Entropy of a five-state model with exclusions on the square lattice

Each site of the infinite square lattice is in one of the states a, b, c, d, e. Nearest neighbours may not form the pairs ae, bc, bd, cc or dd, in either order. All allowed configurations have weight 1. Bound κ = lim Z^(1/N), where Z sums these weights on a rectangle of N sites with free boundaries. The entropy per site is ln κ.

Bounds are rounded outwards (lower ones down, upper ones up), and the gaps between them come from the printed numbers.

Let λₙ and μₙ be the growth factors of Z per row on an open strip and on a cylinder, with rows of n sites. Building Z column by column instead uses a matrix S that is symmetric, because the weights are mirror symmetric. Rayleigh's principle for S, with half of a strip as trial vector, gives κ^(n−m) ≥ λₙ/λₘ for odd m < n, and tr Sⁿ gives κⁿ ≤ μₙ for even n (Calkin–Wilf).

Each growth factor is the top eigenvalue of a transfer matrix T. Rows equivalent under spatial symmetry, exchanging c with d or exchanging a with e form one class. Entry (i, j) sums the weights of all rows of class j that can follow one of class i. Rows that are forbidden, or that nothing can follow, are left out.

Strip of 1, on a, b, c: T = [1 1 2; 2 1 0; 2 0 1] has the characteristic factor x² − 2x − 5, so λ₁ = 1 + √6 ≈ 3.4495.
Strip of 2, on aa, ab, ac, bb, cd: T = [1 2 4 1 2; 1 3 4 1 0; 1 2 5 0 1; 2 4 0 1 0; 2 0 4 0 1] has the characteristic factor x³ − 9x² − x + 21, so λ₂ ≈ 8.8446. Closing it changes nothing, so μ₂ = λ₂.
Strip of 3, on aaa, aab, aac, aba, abb, abe, aca, acd, ace, bab, bac, bbb, cac, cad, cdc: T = [1 2 4 1 2 0 2 4 0 1 4 1 2 2 2; 1 2 2 1 3 1 2 4 2 1 2 1 0 0 0; 1 1 3 1 2 1 2 5 2 0 1 0 1 1 1; 1 2 4 1 2 0 0 0 0 2 8 1 4 4 0; 1 3 4 1 3 1 0 0 0 2 4 1 0 0 0; 0 2 4 0 2 1 0 0 0 2 8 1 4 4 0; 1 2 4 0 0 0 1 2 0 2 8 0 4 4 1; 1 2 5 0 0 0 1 3 1 0 2 0 2 2 1; 0 2 4 0 0 0 0 2 1 2 8 0 4 4 1; 1 2 0 2 4 2 4 0 4 1 0 1 0 0 0; 1 1 1 2 2 2 4 2 4 0 1 0 0 0 0; 2 4 0 2 4 2 0 0 0 2 0 1 0 0 0; 1 0 2 2 0 2 4 4 4 0 0 0 1 0 1; 1 0 2 2 0 2 4 4 4 0 0 0 0 1 0; 2 0 4 0 0 0 2 4 2 0 0 0 2 0 1] maps (44, 36, 36, 46, 32, 44, 46, 32, 44, 37, 36, 28, 37, 36, 28) to (1001, 819, 819, 1052, 728, 1006, 1052, 728, 1006, 849, 820, 642, 849, 820, 642), so 1001/44 ≤ λ₃ ≤ 849/37. Numerically, λ₃ ≈ 22.815.
Cylinder of 3, on aaa, aab, aac, abb, acd, bbb: T = [1 3 6 3 6 1; 1 3 4 4 4 1; 1 2 5 2 6 0; 1 4 4 5 0 1; 1 2 6 0 5 0; 2 6 0 6 0 1] maps (43, 37, 34, 34, 30, 35) to (675, 581, 535, 532, 471, 547), so 547/35 ≤ μ₃ ≤ 535/34. Numerically, μ₃ ≈ 15.701.
Cylinder of 4, on aaaa, aaab, aaac, aabb, aacd, abab, abac, abbb, abeb, abec, acac, acad, acdc, acec, aced, bbbb, cdcd: T = [1 4 8 4 8 2 8 4 0 0 4 4 8 0 0 1 2; 1 4 6 4 4 2 6 5 1 4 2 2 4 2 2 1 0; 1 3 7 2 6 1 5 2 1 4 3 3 7 2 2 0 1; 1 4 4 5 4 2 4 6 2 4 0 0 0 0 0 1 0; 1 2 6 2 7 0 2 0 0 2 2 2 6 2 2 0 1; 1 4 4 4 0 3 8 6 2 8 4 4 0 4 4 1 0; 1 3 5 2 2 2 9 2 2 8 4 4 2 4 4 0 0; 1 5 4 6 0 3 4 7 3 4 0 0 0 0 0 1 0; 0 2 4 4 0 2 8 6 3 8 4 4 0 4 4 1 0; 0 2 4 2 2 2 8 2 2 9 4 4 2 4 4 0 0; 1 2 6 0 4 2 8 0 2 8 5 4 6 4 4 0 1; 1 2 6 0 4 2 8 0 2 8 4 5 4 4 4 0 0; 1 2 7 0 6 0 2 0 0 2 3 2 7 3 2 0 1; 0 2 4 0 4 2 8 0 2 8 4 4 6 5 4 0 1; 0 2 4 0 4 2 8 0 2 8 4 4 4 4 5 0 0; 2 8 0 8 0 4 0 8 4 0 0 0 0 0 0 1 0; 2 0 8 0 8 0 0 0 0 0 4 0 8 4 0 0 1] maps (25, 23, 23, 16, 16, 28, 27, 17, 27, 26, 28, 27, 17, 27, 26, 15, 15) to (1234, 1116, 1116, 792, 792, 1384, 1334, 839, 1312, 1262, 1384, 1334, 839, 1312, 1262, 733, 733), so 1116/23 ≤ μ₄ ≤ 792/16. Numerically, μ₄ ≈ 49.003.

Each eigenvalue lies between a Rayleigh quotient and the largest ratio (Tv)ᵢ/vᵢ of a positive vector (Collatz–Wielandt), and what follows uses those enclosures unrounded, or the exact values. The table takes the best m, and gives the least gap so far in ln κ over the entropy, Δ ≈ 0.95 per site. The times at n = 3 and 5 include finding μₙ.
n | m | κ ≥ | κ ≤ | gap/Δ | time
2 | 1 | 2.5640 | 2.9740 | 16% | <0.01 s
3 | 1 | 2.5717 | – | 15% | 0.01 s
4 | 3 | 2.5837 | 2.6458 | 2.5% | 0.02 s
5 | 3 | 2.5849 | – | 2.5% | 0.08 s
6 | 5 | 2.5873 | 2.6096 | 0.90% | 0.5 s
7 | 5 | 2.5877 | – | 0.89% | 0.4 s
8 | 7 | 2.5885 | 2.5999 | 0.46% | 15 s

Parity matters here: μ₃^(1/3) = 2.504 is below κ.

Altogether 0.9510 ≤ ln κ ≤ 0.9555. With activities exp(∓0.2) for state b, μ₈ gives κ ≤ 2.5314 and κ ≤ 2.7065. By convexity, with κ ≥ 2.5885, its share ρ of the sites obeys 0.11 ≤ ρ ≤ 0.23.